When does the finite-range well r(1 − r⁴)² first bind in two dimensions, |m| = 1? Pointwise and averaged bounds

Take H = −∇² − g v(r) (ħ = 1, mass ½) in the continuum in two dimensions, with v(r) = r(1 − r⁴)² for r < 1 and v = 0 beyond. Bound states with |m| = 1 appear at g = g₁, g₂, …. Write the radial function at zero energy as r f, and bound g₁ by iterating from f₀ = 1 − r²/2. Compare the start 1 − r⁴/3, and the case of |m| = 2.

Bounds are rounded outwards (lower ones down, upper ones up), and Temple's parameter ρ is rounded down. Errors and gaps come from the printed numbers.

Let h = Gf be the bounded solution of −h″ − 3h′/r = v f on r ≤ 1 with h′(1) = −2h(1), which joins on to the radial function 1/r outside. G has a positive kernel and eigenvalues 1/gⱼ, so g₁ lies between the extremes of f/Gf for any positive f (Collatz–Wielandt). Put fₙ₊₁ = Gfₙ.

v f₀ = r − r³/2 − 2r⁵ + r⁷ + r⁹ − r¹¹/2
f₁ = 2504/45045 − r³/15 + r⁵/70 + 2r⁷/63 − r⁹/99 − r¹¹/143 + r¹³/390
f₀/f₁ has an interior minimum just above 17.7 at r ≈ 0.29, and has its maximum (1/2)/(184/9009) = 9009/368 ≈ 24.481 at r = 1. Then f₂ and f₃ are found in the same way, but not written out.

G is symmetric, so aᵢ₊ⱼ = ∫₀¹ r³ v fᵢ fⱼ dr depends only on i + j, and each aₖ/aₖ₊₁ is a Rayleigh quotient above g₁.
a₀ = 1/5 − 1/7 − 7/36 + 2/11 + 1/26 − 1/15 + 1/68 = 23752/765765 ≈ 0.03101735
a₁ ≈ 0.001549288, a₀/a₁ ≈ 20.02039
a₂ ≈ 0.00007793215, a₁/a₂ ≈ 19.87996
a₃ ≈ 3.924002×10⁻⁶, a₂/a₃ ≈ 19.86037
a₄ ≈ 1.976096×10⁻⁷, a₃/a₄ ≈ 19.85734

Temple's inequality needs a number ρ ≤ g₂. Here Tr G = ∫₀¹ r v dr/2 = 16/231 ≈ 0.069264, so g₁ ≤ a₁/a₂ ≤ 19.88 gives g₂ ≥ 1/(16/231 − 1/19.88) ≥ 52.7. With ρ = 52.7, g₁ ≥ (ρaₖ₊₁ − aₖ)/(ρaₖ₊₂ − aₖ₊₁) if the numerator is positive, and k = 0 gives about 0.0506301/0.00255774. The row for fₙ gives the extremes of fₙ₋₁/fₙ, and then Temple's lower and Rayleigh's upper bound from the unrounded moments up to a₂ₙ, each pair with its relative gap.

iterate | least ratio | greatest | gap/g₁ | Temple | Rayleigh | gap/g₁
f₁ | 17.7 | 24.5 | 34% | 19.794 | 19.880 | 0.43%
f₂ | 19.34 | 20.24 | 4.5% | 19.8555 | 19.85735 | 0.0093%
f₃ | 19.757 | 19.910 | 0.77% | 19.856728 | 19.856777 | 0.00025%

A validated node count gives 19.8567612 < g₁ < 19.8567613, and g₂ ≈ 121.1. Measured from the middle of that interval, the last step divided the least ratio's error by 5.2 and Rayleigh's by 37. Knowing g₂ ≥ 121 would raise Temple's bound at f₂ to 19.856747, and cut its error from 0.0064% to 0.000072%.

Starting instead from f₀ = 1 − r⁴/3:
v f₀ = r − 7r⁵/3 + 5r⁹/3 − r¹³/3
f₁ = 32/495 − r³/15 + r⁷/27 − 5r¹¹/429 + r¹⁵/765
f₀/f₁ has its minimum 1/(32/495) = 495/32 = 15.46875 at r = 0, and has its maximum (2/3)/(736/29835) = 9945/368 ≈ 27.024 at r = 1. Indeed f₀ − (495/32)f₁ = r³(21879 − 7072r − 12155r⁴ + 3825r⁸ − 429r¹²)/21216 ≥ 0. Then f₂ is found in the same way, but not written out.
a₀ = 1/5 − 8/27 + 22/117 − 8/153 + 1/189 = 9344/208845 ≈ 0.04474132
a₁ = 663479/300736800 ≈ 0.002206178, a₀/a₁ = 13455360/663479 ≈ 20.28001
a₂ ≈ 0.0001107598, a₁/a₂ ≈ 19.91858
So a₁/a₂ gives g₁ ≤ 19.919, an error of 0.31% instead of 0.12%, and f₁/f₂ lies between 18.95 and 20.47, a gap of 7.7% instead of 4.5%.

For |m| = 2, the radial function is r²f, −h″ − 5h′/r = v f with h′(1) = −4h(1), and aᵢ₊ⱼ = ∫₀¹ r⁵ v fᵢ fⱼ dr. From f₀ = 1 − 2r²/3:
v f₀ = r − 2r³/3 − 2r⁵ + 4r⁷/3 + r⁹ − 2r¹¹/3
f₁ = 3448/135135 − r³/21 + 2r⁵/135 + 2r⁷/77 − 4r⁹/351 − r¹¹/165 + 2r¹³/663
f₀/f₁ has an interior minimum just above 38.6 at r ≈ 0.25, and has its maximum (1/3)/(9752/2297295) = 765765/9752 ≈ 78.524 at r = 1. Then f₂ is found in the same way, but not written out.
a₀ = 1/7 − 4/27 − 14/99 + 8/39 + 1/135 − 4/51 + 4/171 = 471008/43648605 ≈ 0.01079091
a₁ ≈ 0.00020767812, a₀/a₁ ≈ 51.95976
a₂ ≈ 4.1128700×10⁻⁶, a₁/a₂ ≈ 50.49470
a₃ ≈ 8.1986728×10⁻⁸, a₂/a₃ ≈ 50.16507
a₄ ≈ 1.6370703×10⁻⁹, a₃/a₄ ≈ 50.08137
Tr G = 8/231 ≈ 0.034632 and g₁ ≤ a₁/a₂ ≤ 50.5 allow ρ = 67.4. Temple's quotient at f₂ is about (1.41304×10⁻⁶)/(2.83518×10⁻⁸), so the moments give 49.83 ≤ g₁ ≤ 50.082, while f₁/f₂ lies between 45.5 and 53.7. These gaps are 0.50% and 16% of the node count's g₁ ≈ 50.05.